Stark shift of methyl hypobromite at 8 kV/cm

Treat methyl hypobromite (SMILES COBr) as a rigid rotor with principal axes a, b and c, ignoring nuclear spin. Its calculated dipole (B3LYP/def2-SVPD) is 1 D along the a axis and 1.23 D along the b axis. With no angular momentum about the field, a state is a function of the field's direction n = (x, y, z) in the frame (a, b, c). In GHz, with its rounded rotational constants, a coupling of 0.5034 per D·kV/cm and L = −i n×∇ on the unit sphere,

H = 41.7 L_x² + 4.12 L_y² + 3.84 L_z² − 4.03x − 4.95y.

Bound its lowest eigenvalue E, and how well 8 kV/cm orients the dipole. All claims are about this model, not about experiment.

Bounds, including derived ones and any figure marked "at least", are rounded outwards (lower ones down, upper ones up), and the field term's minimum is rounded down. Gaps and percentages come from the printed bounds.

The field term alone gives E ≥ −6.38306. To use the kinetic energy, take Barta's bound E ≥ min Hψ/ψ with ψ = exp(k·n). The linear part of this local energy is (7.96k_x − 4.03)x + (45.54k_y − 4.95)y, when k_z = 0, and the rest is −41.7(n×k)_x² − 4.12(n×k)_y² − 3.84(n×k)_z². Cancelling the linear part, with k ≈ (0.506, 0.109, 0), proves E ≥ −1.549. The better choice k = (0.4, 0.103, 0) has

Hψ/ψ ≈ −0.846x − 0.2594y − 0.0407x² + 0.3164xy − 0.6144y² − 1.1016z².

Add 1.102(x² + y² + z² − 1), which is zero, and complete the squares:

1.061(x + 0.1491y − 0.3986)² + 0.464(y − 0.1436)² + 0.0004047z² − 1.2802.

Done in exact fractions, this gives E ≥ −1.281.

From above, k = (0.47, 0.107, 0) has |⟨n⟩| = coth 2|k| − 1/(2|k|) = 0.303052, with |k| = 0.482026, and energy (0.303052/0.482026)(3.98·0.47² + 22.77·0.107² − 4.03·0.47 − 4.95·0.107). Hence E ≤ −0.8071.

For a convergent ladder, keep the spherical harmonics up to J, and within the rest replace the field term by its minimum, about −6.38306. That lowers H and leaves only shell J + 1 coupled; higher shells lie above 3.84(J + 2)(J + 3) − 6.38306. At J = 0 the coupled levels solve E = −4.03²/[3(1.577 − E)] − 4.95²/[3(39.157 − E)], the rest of shell 1 lies at 39.437, and the bound is the least of all these.

J | lower | Ritz (upper) | gap/|E| | time
0 | −1.9 | 0 | 234% | 5 ms
1 | −0.815 | −0.794 | 2.6% | 6 ms
2 | −0.811018 | −0.810956 | 0.0076% | 5 ms
3 | −0.81101210 | −0.81101204 | 7.4×10⁻⁶% | 6 ms

So the exponentials miss E by 58% from below and 0.48% from above, and the ladder passes them at J = 1 and J = 2. Second-order perturbation theory, −(4.03²/7.96 + 4.95²/45.54)/3 = −0.8595, is too low by at least 0.048. Harmonic libration about the field, with quanta 7.002 and 18.47, gives half their sum less 6.38306, or 6.3529, too high by at least 7.1. Taken alone, the dipole along a gives [−0.64255, −0.64254] and the dipole along b gives [−0.17903, −0.17902]; their sum is too low by at least 0.010.

E is concave in the field, and its slope against the relative field is −√(4.03² + 4.95²)⟨cos⟩, for the angle between dipole and field. At 7.92 and 8.08 kV/cm it is at least −0.79571 and −0.82645, against at most −0.81101 midway. So (−0.79571 + 0.81101)/0.01 ≤ √(4.03² + 4.95²)⟨cos⟩ ≤ (−0.81101 + 0.82645)/0.01, and for methyl hypobromite ⟨cos⟩ lies in [0.2396, 0.2419]. The last Ritz state has ⟨n⟩ = (0.298, 0.068, 0), uncertified, for a dipole along (0.631, 0.775, 0). The next eigenvalue of this H, 7.96 above E without a field, lies in [8.224676, 8.224681] by the last row's matrices, which is 9.03568 to 9.03570 above it.

Gaps and ratios use the printed bounds unless stated. Intermediate decimals and uncertified values are each rounded from full precision, but the libration estimate uses the printed ones. The comparisons with E use the table's best bounds, which are tighter than the worked exponentials'.